The anatomy of a DQG certificate for HBeBe, (5e, 9o)

The model geometry is linear, with these bond lengths in Å: Be1–Be2 2.16; Be2–H 1.35. H is the Coulomb Hamiltonian of 5 electrons in the 9 natural orbitals of a ²A₁ CASSCF/cc-pVDZ solution, with 2 inner orbitals (2 a₁) kept full. This finite model is defined by its integrals in double precision, and its lower bounds say nothing about the continuum.

Orbitals (C2v labels; main atomic weights):
1 (a₁): σ(Be2–H); H 1s 69%, Be2 2s 23%
2 (a₁): σ(Be1–Be2); Be1 2s 52%, Be2 2s 27%
3 (a₁): σ on Be1; Be1 2p 41%, Be1 2s 40%
4 (b₁), 5 (b₂): π(Be1–Be2); Be1 2p 66%, Be2 2p 23%, non-valence 11%
6 (a₁): σ*(Be1–Be2, Be2–H); Be2 2s 33%, H 1s 24%, Be1 2p 19%
7 (a₁): σ*(Be1–Be2); Be2 2p 55%, Be1 2p 27%, non-valence 11%
8 (b₁), 9 (b₂): π*(Be1–Be2); Be2 2p 41%, Be1 2p 34%, non-valence 25%

The determinant Φ with occupations |221000000⟩ and unpaired spins up lies at −29.7632 hartree. E is H's lowest doublet eigenvalue, in millihartree (mEh) from there, and −E will be called the correlation energy. Which spin and symmetry blocks of the D, Q and G conditions carry the lower bound, and which squares hold its slack?

Energy bounds are rounded outwards (lower ones down, upper ones up). The gaps and percentages that follow come from the printed numbers, except the channels' shares in Φ and Ψ, which are rounded to add up to 100%.

⟨H⟩ is linear in the one- and two-electron density matrices (the moments), so its minimum under conditions that every state obeys is a lower bound, here certified in interval arithmetic. The minimizing moments are called the optimum. With annihilators a, occupations n = a†a and their total N, ⟨B†B⟩ ≥ 0 for any linear combination B of monomials aa (D), a†a† (Q) or a†a (G). For aaa (T1) or a†aa (T2), the three-electron terms cancel in ⟨B†B + BB†⟩ ≥ 0. T2′ is ⟨B†B + CC†⟩ ≥ 0, where C is of type a†aa and B adds single annihilators to it. The moments are averaged over the doublet (Φ's and Ψ's below, too), and obey the sum rules ⟨S²⟩ = 3/4 and ⟨X(N − 5)⟩ = 0 for X = 1 or a†a. So the 5 electrons form 4 singlet and 6 triplet pairs, and the 13 holes 24 and 54. The singlet operators are P(p,q) = (a_p↑a_q↓ + a_q↑a_p↓)/√2, P(p,p) = a_p↑a_p↓ and C(p,q) = (a†_p↑a_q↑ + a†_p↓a_q↓)/√2, and the triplets are represented by R(p,q) = a_p↑a_q↑ and M(p,q) = a†_p↑a_q↓. Each condition thus splits into a singlet and a triplet channel, which are matrices with a row for each operator.

Full CI (510 ²A₁ functions) gives a state Ψ with the leading weights |221000000⟩ 0.930, |201200000⟩ 0.016, |201020000⟩ 0.016, |210100010⟩ 0.0072, |210010001⟩ 0.0072, |021002000⟩ 0.0064 and occupations 1.981, 1.900, 0.984, 0.041, 0.041, 0.020, 0.013, 0.010, 0.010. Ψ proves E ≤ −51.893 and is numerically exact, so a lower bound's gap to that is its own slack. DQG gives E ≥ −58.70 in 0.6 s, a gap of 6.807 mEh, or 13% of the correlation energy.

The multipliers found write H − L = Σ w B†B, with L the bound and w ≥ 0 in mEh, up to the sum rules and the spin average. So in Φ the squares add up to −L = 58.7 mEh. These are the largest, with the leading terms of each normalized B (all such details are uncertified).
block | terms of B that annihilate Φ | its other terms | w | ⟨B†B⟩ in Φ | product
G singlet B₁ | 0.79 C(2,4) + 0.46 C(3,8) − 0.25 C(4,7) + … | 0.15 C(4,2) + 0.08 C(8,3) − 0.03 C(8,1) + … | 283 | 0.025 | 7.08
G singlet B₂ | 0.79 C(2,5) − 0.46 C(3,9) − 0.25 C(5,7) + … | 0.15 C(5,2) − 0.08 C(9,3) + 0.03 C(9,1) + … | 283 | 0.025 | 7.08
D singlet A₁ | 0.58 P(2,7) + 0.37 P(7,7) + 0.30 P(4,8) + … | 0.12 P(2,2) + 0.09 P(2,3) + 0.04 P(1,1) − 0.02 P(1,2) + … | 367 | 0.019 | 6.97
G singlet A₁ | 0.64 C(1,6) + 0.32 C(3,7) + 0.31 C(1,7) + … | −0.23 C(3,3) + 0.11 C(1,1) + 0.07 C(6,1) + 0.06 C(3,2) + 0.04 C(7,2) + … | 680 | 0.010 | 6.80
That is 48% of the sum.

In Ψ they add up to the gap, and the bound would be exact if every B annihilated Ψ. These are the largest there.
block | terms of B that annihilate Φ | its other terms | w | ⟨B†B⟩ in Ψ | product
G triplet A₁ | 0.57 M(4,8) − 0.57 M(5,9) − 0.29 M(2,2) + … | 0.02 M(6,1) − 0.01 M(3,3) + … | 254 | 0.0018 | 0.457
G singlet A₁ | 0.39 C(3,7) − 0.37 C(1,6) − 0.31 C(1,7) + … | 0.31 C(2,2) − 0.25 C(1,1) − 0.11 C(3,3) + 0.05 C(3,2) + … | 371 | 0.0012 | 0.445
G triplet A₁ | 0.72 M(2,2) + 0.26 M(1,1) − 0.24 M(2,7) + … | −0.02 M(3,2) + 0.02 M(3,3) + 0.01 M(7,2) + 0.01 M(7,3) + … | 66.7 | 0.0059 | 0.394
G triplet A₁ | 0.84 M(2,7) + 0.32 M(3,7) − 0.32 M(2,6) + … | −0.06 M(3,3) − 0.05 M(7,2) − 0.04 M(3,2) + 0.03 M(6,2) − 0.02 M(7,3) | 472 | 0.00083 | 0.392
That is 25% of the sum.

Each channel's share of those two sums, over all its squares before rounding, and the bound without it:
channel | rows | in Φ | in Ψ | E ≥ without it | factor on the gap
D singlet | 45 | 32% | 22% | −87.5 | ×5.23
D triplet | 36 | 1% | 7% | −62.09 | ×1.50
Q singlet | 45 | 6% | 6% | −59.66 | ×1.14
Q triplet | 36 | < 1% | < 1% | −58.70 | ×1.00
G singlet | 81 | 44% | 38% | −112.9 | ×8.96
G triplet | 81 | 17% | 27% | −63.28 | ×1.67

Without the G singlet, the optimum violates G, for example on orbitals 2 [σ(Be1–Be2)], 3 [σ on Be1], 4 [π(Be1–Be2)] and 8 [π*(Be1–Be2)]. Take B₁ = a†₄↓a₂↓, B₂ = a†₈↑a₃↑ and B₃ = a†₂↑a₄↑.
rounded mean of | Ψ | optimum
B₁†B₁ = n₂↓(1−n₄↓) = n₂↓ − n₂↓n₄↓ | 0.949 | 0.867
B₂†B₂ = n₃↑(1−n₈↑) = n₃↑ − n₃↑n₈↑ | 0.492 | 0.447
B₃†B₃ = (1−n₂↑)n₄↑ = n₄↑ − n₂↑n₄↑ | 0.020 | 0.052
B₁†B₂ = a†₂↓a₄↓a†₈↑a₃↑ = −a†₂↓a†₈↑a₄↓a₃↑ | 0.002 | −0.001
B₁†B₃ = a†₂↓a₄↓a†₂↑a₄↑ = a†₂↑a†₂↓a₄↓a₄↑ | −0.124 | −0.187
B₂†B₃ = a†₃↑a₈↑a†₂↑a₄↑ = a†₂↑a†₃↑a₈↑a₄↑ | −0.012 | −0.112
For B = B₁ + B₂ + 4B₃, the last column gives ⟨B†B⟩ = 0.867 + 0.447 + 16×0.052 − 2×0.001 − 8×0.187 − 8×0.112 = −0.248, against 0.677 in Ψ.

Without the D singlet, the optimum violates D, for example on orbital 3 [σ on Be1]. For B = a₃↓a₃↑, B†B = n₃↑n₃↓ has the mean 0.001 in Ψ, but −0.052 in that optimum.

Without the G triplet, the optimum violates G, for example on orbital 2 [σ(Be1–Be2)]. For B = a†₂↑a₂↓, B†B = (1−n₂↑)n₂↓ = n₂↓ − n₂↑n₂↓ has the mean 0.011 in Ψ, but −0.010 in that optimum.

Without the D triplet, the optimum violates D, for example on orbitals 3 [σ on Be1] and 7 [σ*(Be1–Be2)]. For B = a₇↑a₃↑, B†B = n₃↑n₇↑ has the mean 0.002 in Ψ, but −0.004 in that optimum.

Without the Q singlet, the optimum violates Q, for example on orbitals 2 [σ(Be1–Be2)] and 3 [σ on Be1]. Take B₁ = a†₂↑a†₂↓ and B₂ = a†₃↑a†₃↓.
rounded mean of | Ψ | optimum
B₁†B₁ = (1−n₂↑)(1−n₂↓) = 1 − n₂↑ − n₂↓ + n₂↑n₂↓ | 0.039 | 0.051
B₂†B₂ = (1−n₃↑)(1−n₃↓) = 1 − n₃↑ − n₃↓ + n₃↑n₃↓ | 0.017 | 0.029
B₁†B₂ = a₂↓a₂↑a†₃↑a†₃↓ = a†₃↑a†₃↓a₂↓a₂↑ | 0.000 | −0.057
In the last column the cross term's size exceeds the Cauchy–Schwarz limit √(0.051×0.029) = 0.038. For B = B₁ + B₂, ⟨B†B⟩ = 0.051 + 0.029 − 2×0.057 = −0.034, against 0.056 in Ψ.

Dropping a single symmetry block of G gives these lower bounds, and factors on the gap.
symmetry | rows | singlet | triplet
A₁ | 33 | −95.2 (×6.36) | −62.84 (×1.61)
A₂ | 8 | −59.10 (×1.06) | −58.70 (×1.00)
B₁ | 20 | −67.41 (×2.28) | −58.84 (×1.02)
B₂ | 20 | −67.41 (×2.28) | −58.84 (×1.02)

Adding three-index channels to DQG, one at a time:
added | rows | E ≥ | gap closed | seconds
T1 doublet | 240 | −57.94 | 11% | 0.9
T1 quartet | 84 | −58.60 | 1.5% | 0.7
T2′ doublet | 738 | −52.125 | 97% | 5.7
T2′ quartet | 324 | −56.00 | 40% | 1.3
all four | 1386 | −52.118 | 97% | 7.7